Whole electrons as constraints: HSeO as the Se–O bond stretches, (5e, 5o)

The model geometry is Cs, with these bond lengths in Å: Se–O 1.67; Se–H 1.50. Angle: H–Se–O 102°. From there Se–O is set to r = 1.67, 2.4, 2.8 and 3.3 Å, the pieces moving rigidly. At each point H is the Coulomb Hamiltonian of 5 electrons in the 5 active orbitals of a ²A″ CASSCF/cc-pVDZ solution, with 19 inner orbitals (14 a′, 5 a″) kept full. This finite model is defined by its integrals in double precision, and its lower bounds say nothing about the continuum.

The active orbitals are rotated to diagonalize their Löwdin population on one side of the bond, A (O), assigned to A if that exceeds ½, and made natural within each side. At 3.3 Å, A has orbitals 1 and 2 of these (Cs labels):
1 (a′): O 2p
2 (a″): O 2pπ
3 (a′): σ(Se–H); Se 4p 55%, H 1s 43%
4 (a′): Se 4p
5 (a′): σ*(Se–H); H 1s 50%, Se 4p 41%

E(r) is H's lowest doublet eigenvalue, in millihartree (mEh) from −2475.223 hartree, and the stretching energy is E(3.3 Å) − E(1.67 Å). Do the density-matrix lower bounds share out fractions of an electron, and what does it buy to forbid that?

Energy bounds are rounded outwards (lower ones down, upper ones up). The gaps and percentages that follow come from the printed numbers, and are rounded up where marked ≤.

⟨H⟩ is linear in the one- and two-electron density matrices (the moments), so its minimum under conditions that every state obeys is a lower bound, here certified in interval arithmetic. The minimizing moments are called the optimum. With annihilators a, occupations n = a†a and their total N, ⟨B†B⟩ ≥ 0 for any linear combination B of monomials aa (D), a†a† (Q) or a†a (G). For aaa (T1) or a†aa (T2), the three-electron terms cancel in ⟨B†B + BB†⟩ ≥ 0. With S_z = S = 1/2, the sum rules are ⟨X(N↑ − 3)⟩ = ⟨X(N↓ − 2)⟩ = ⟨XS₊⟩ = 0 for X = 1 or a†a.

A count K, meaning a sum of occupations with integer coefficients, has integer eigenvalues, so ⟨(K − j)(K − j − 1)⟩ ≥ 0 for every whole j. This cut is linear in the moments. It says that if ⟨K⟩ has the fractional part f, then K's variance is at least f(1 − f), where G only asks for 0.

Full CI gives a numerically exact trial state Ψ, and a stretching energy of 42.57 mEh. Each lower bound below is followed by its gap to the trial energy, as a share of that. N_A counts the active electrons on A, and is listed by its mean and variance (rounded and uncertified).
r | E ≤ | N_A in Ψ | E ≥ by DQG | its N_A | E ≥ by DQG+T1+T2 | its N_A
1.67 Å | −0.205 | 2.169, 0.373 | −0.606 (0.94%) | 2.169, 0.373 | −0.206 (≤ 0.0024%) | 2.169, 0.373
2.4 Å | 26.715 | 2.081, 0.142 | 25.724 (2.3%) | 2.082, 0.142 | 26.714 (≤ 0.0024%) | 2.081, 0.142
2.8 Å | 38.450 | 2.021, 0.046 | 37.611 (2.0%) | 2.021, 0.047 | 38.449 (≤ 0.0024%) | 2.021, 0.046
3.3 Å | 42.365 | 2.003, 0.009 | 41.726 (1.5%) | 2.003, 0.010 | 42.364 (≤ 0.0024%) | 2.003, 0.009
At 3.3 Å neither optimum clearly breaks the cut for N_A, but other counts can still be too sharp.

At 3.3 Å, Ψ has the leading weights |11210⟩ 0.974, |11012⟩ 0.016, |21200⟩ 0.0060, |01220⟩ 0.0031 (digits are occupations), and the mean occupations 1.00, 1.00, 1.97, 1.00, 0.03. The DQG optimum has 1.00, 1.00, 1.97, 1.00, 0.03. A search over coefficients 0 and ±1 now adds, at first one at a time, cuts that are violated by over 0.001 (n with no arrow counts both spins). Each line describes the optimum under the cuts above it, only the first few are shown, and a sum marked ≈ was taken before rounding. From DQG, each line's cut is the best of up to six tried.

From DQG, where E ≥ 41.726:
K = n₂↑ + n₃↓ + n₄↑ + n₅↑ − n₃↑ − n₅↓ has the mean 1.1869 and the variance 0.1499, below 0.1869×0.8131 = 0.1520 (in Ψ, 1.1824 and 0.1516). Imposing ⟨(K − 1)(K − 2)⟩ ≥ 0 gains next to nothing.
K = n₃↑ + n₅↓ − n₄↑ has the mean 0.6578 and the variance 0.2241, below 0.6578×0.3422 = 0.2251 (in Ψ, 0.6659 and 0.2230). Imposing ⟨K(K − 1)⟩ ≥ 0 gains next to nothing.

At 2.4 Å, the orbitals are 1 [O 2p, a′], 2 [O 2pπ, a″], 3 [σ(Se–H), a′], 4 [Se 4p, a′] and 5 [σ*(Se–H), a′], with the first 2 on A. Ψ has the leading weights |11210⟩ 0.837, |21200⟩ 0.112, |01220⟩ 0.033, |11012⟩ 0.013, and the mean occupations 1.08, 1.00, 1.97, 0.92, 0.03. The DQG optimum has 1.08, 1.00, 1.97, 0.92, 0.03.

From DQG, where E ≥ 25.724:
K = n₂↓ + n₅↓ − n₄↑ − n₅↑ has the mean −0.3125 and the variance 0.2135, below 0.6875×0.3125 = 0.2148 (in Ψ, −0.3108 and 0.2146). Imposing ⟨K(K + 1)⟩ ≥ 0 gains next to nothing.

The lower bounds after up to 10 such cuts each, with the share of each gap that the cut for N_A alone closes, and that all of them close (– if the search found none violated by over 0.001 at the start, or there was no gap):
r | DQG and cuts | N_A alone | all cuts | DQG+T1+T2 and cuts | N_A alone | all cuts
1.67 Å | −0.606 (0.94%) | – | – | −0.206 (≤ 0.0024%) | – | –
2.4 Å | 25.725 (2.3%) | – | 0.1% | 26.714 (≤ 0.0024%) | – | –
2.8 Å | 37.613 (2.0%) | – | 0.2% | 38.449 (≤ 0.0024%) | – | –
3.3 Å | 41.727 (1.5%) | – | 0.2% | 42.364 (≤ 0.0024%) | – | –

At 3.3 Å, DQG with cuts (3.1 s, the whole search included) is still looser than DQG+T1+T2 without (1.6 s). In this orbital space the stretching energy is at least 41.726 − (−0.205) = 41.931 mEh by DQG, and at least 42.364 − (−0.205) = 42.569 by DQG+T1+T2.